Squares of differential operators for a position-dependent mass

(a) On the line, with p = −i d/dx, let H = 2px²p + p² + (1/2)x⁴ + x. Enclose E₀, the infimum of ⟨H⟩.
(b) As in (a), with H = 2px²p + p² + (1/2)x⁴ + 2x.
(c) As in (a), with H = 2px²p + p² + (1/2)x⁴ + 4x.

Bounds are rounded outwards (lower ones down, upper ones up). Gaps and percentages come from the rounded numbers as printed.

(a) H is real, so take ψ real. Products are reduced by parts: ∫fψψ′ = −½∫f′ψ².

The squares
  (1/2)‖x²ψ − (5/8)ψ′ − (1/2)ψ‖² = ⟨(25/128)p² + (1/2)x⁴ − (1/2)x² + (5/8)x + 1/8⟩
  2‖xψ′‖² = ⟨2px²p⟩
  (103/128)‖ψ′ + (80/103)xψ + (28/103)ψ‖² = ⟨(103/128)p² + (50/103)x² + (35/103)x − 233/412⟩
  (3/206)‖xψ + (29/24)ψ‖² = ⟨(3/206)x² + (29/824)x + 841/39552⟩
add up to ⟨H − 161/384⟩, so E₀ ≥ 161/384 > 0.41.

Mixing xψ′ into the squares does better:
  (1/2)‖x²ψ + 2xψ′ + (2/3)ψ‖² = ⟨2px²p + (1/2)x⁴ − (7/3)x² − 4/9⟩
  ‖ψ′ + (3/2)xψ + (1/3)ψ‖² = ⟨p² + (9/4)x² + x − 25/18⟩
  (1/12)‖xψ‖² = ⟨(1/12)x²⟩
These add up to ⟨H − 11/6⟩, so E₀ ≥ 11/6 > 1.83.

The state e^(−(x + 1/4)²/2) has ⟨px²p⟩ = 25/32, ⟨p²⟩ = 1/2, ⟨x⁴⟩ = 241/256 and ⟨x⟩ = −1/4, so E₀ ≤ 25/16 + 1/2 + 241/512 − 1/4 = 1169/512 < 2.29.

So 1.83 ≤ E₀ ≤ 2.29, a gap of 27% of the height above the least value of H's Weyl symbol (1.71). Numerically (uncertified) E₀ ≈ 2.119. On the same scale the lower bounds 0.41 and 1.83 miss it by 100% and 17%, and the upper by 10%.

(b) The squares
  (1/2)‖x²ψ − ψ′ − (4/5)ψ‖² = ⟨(1/2)p² + (1/2)x⁴ − (4/5)x² + x + 8/25⟩
  2‖xψ′‖² = ⟨2px²p⟩
  (1/2)‖ψ′ + (6/5)xψ + (4/5)ψ‖² = ⟨(1/2)p² + (18/25)x² + (24/25)x − 7/25⟩
  (2/25)‖xψ + (1/4)ψ‖² = ⟨(2/25)x² + (1/25)x + 1/200⟩
add up to ⟨H + 9/200⟩, so E₀ ≥ −9/200 > −0.05.

Mixing xψ′ into the squares does better:
  (1/2)‖x²ψ + (29/15)xψ′ + (1/6)ψ′ + (1/2)ψ‖² = ⟨(841/450)px²p + (29/90)pxp + (1/72)p² + (1/2)x⁴ − (12/5)x² − (1/6)x − 43/120⟩
  (59/450)‖xψ′ − (145/118)ψ′ − (255/118)xψ − (45/118)ψ‖² = ⟨(59/450)px²p − (29/90)pxp + (841/4248)p² + (289/472)x² + (2771/3540)x − 247/885⟩
  (93/118)‖ψ′ + (2797/1860)xψ + (547/930)ψ‖² = ⟨(93/118)p² + (7823209/4389600)x² + (1529959/1097400)x − 250349/274350⟩
  (409/74400)‖xψ − (382/409)ψ‖² = ⟨(409/74400)x² − (191/18600)x + 36481/7607400⟩
These add up to ⟨H − 18959/12270⟩, so E₀ ≥ 18959/12270 > 1.54.

The state e^(−(x + 1/2)²/2) has ⟨px²p⟩ = 7/8, ⟨p²⟩ = 1/2, ⟨x⁴⟩ = 25/16 and ⟨x⟩ = −1/2, so E₀ ≤ 7/4 + 1/2 + 25/32 − 1 = 65/32 < 2.04.

So 1.54 ≤ E₀ ≤ 2.04, a gap of 22% of the height above the least value of H's Weyl symbol (2.31). Numerically (uncertified) E₀ ≈ 1.812. On the same scale the lower bounds −0.05 and 1.54 miss it by 81% and 12%, and the upper by 9.9%.

(c) The squares
  (1/2)‖x²ψ − ψ′ − (7/5)ψ‖² = ⟨(1/2)p² + (1/2)x⁴ − (7/5)x² + x + 49/50⟩
  2‖xψ′‖² = ⟨2px²p⟩
  (1/2)‖ψ′ + (8/5)xψ + (9/5)ψ‖² = ⟨(1/2)p² + (32/25)x² + (72/25)x + 41/50⟩
  (3/25)‖xψ + (1/2)ψ‖² = ⟨(3/25)x² + (3/25)x + 3/100⟩
add up to ⟨H + 183/100⟩, so E₀ ≥ −183/100 = −1.83.

Mixing xψ′ into the squares does better:
  (1/2)‖x²ψ + (19/10)xψ′ + (3/10)ψ′ + (3/20)ψ‖² = ⟨(361/200)px²p + (57/100)pxp + (9/200)p² + (1/2)x⁴ − (27/10)x² − (3/10)x − 21/160⟩
  (39/200)‖xψ′ − (19/13)ψ′ − (100/39)xψ − (107/78)ψ‖² = ⟨(39/200)px²p − (57/100)pxp + (1083/2600)p² + (50/39)x² + (185/78)x − 601/6240⟩
  (7/13)‖ψ′ + (113/70)xψ + (61/56)ψ‖² = ⟨(7/13)p² + (12769/9100)x² + (6893/3640)x − 6707/29120⟩
  (31/2100)‖xψ + (145/124)ψ‖² = ⟨(31/2100)x² + (29/840)x + 841/41664⟩
These add up to ⟨H − 2171/4960⟩, so E₀ ≥ 2171/4960 > 0.43.

The state e^(−2(x + 2/3)²/3) has ⟨px²p⟩ = 113/108, ⟨p²⟩ = 2/3, ⟨x⁴⟩ = 8395/5184 and ⟨x⟩ = −2/3, so E₀ ≤ 113/54 + 2/3 + 8395/10368 − 8/3 = 9355/10368 < 0.91.

So 0.43 ≤ E₀ ≤ 0.91, a gap of 14% of the height above the least value of H's Weyl symbol (3.47). Numerically (uncertified) E₀ ≈ 0.687. On the same scale the lower bounds −1.83 and 0.43 miss it by 73% and 7.4%, and the upper by 6.4%.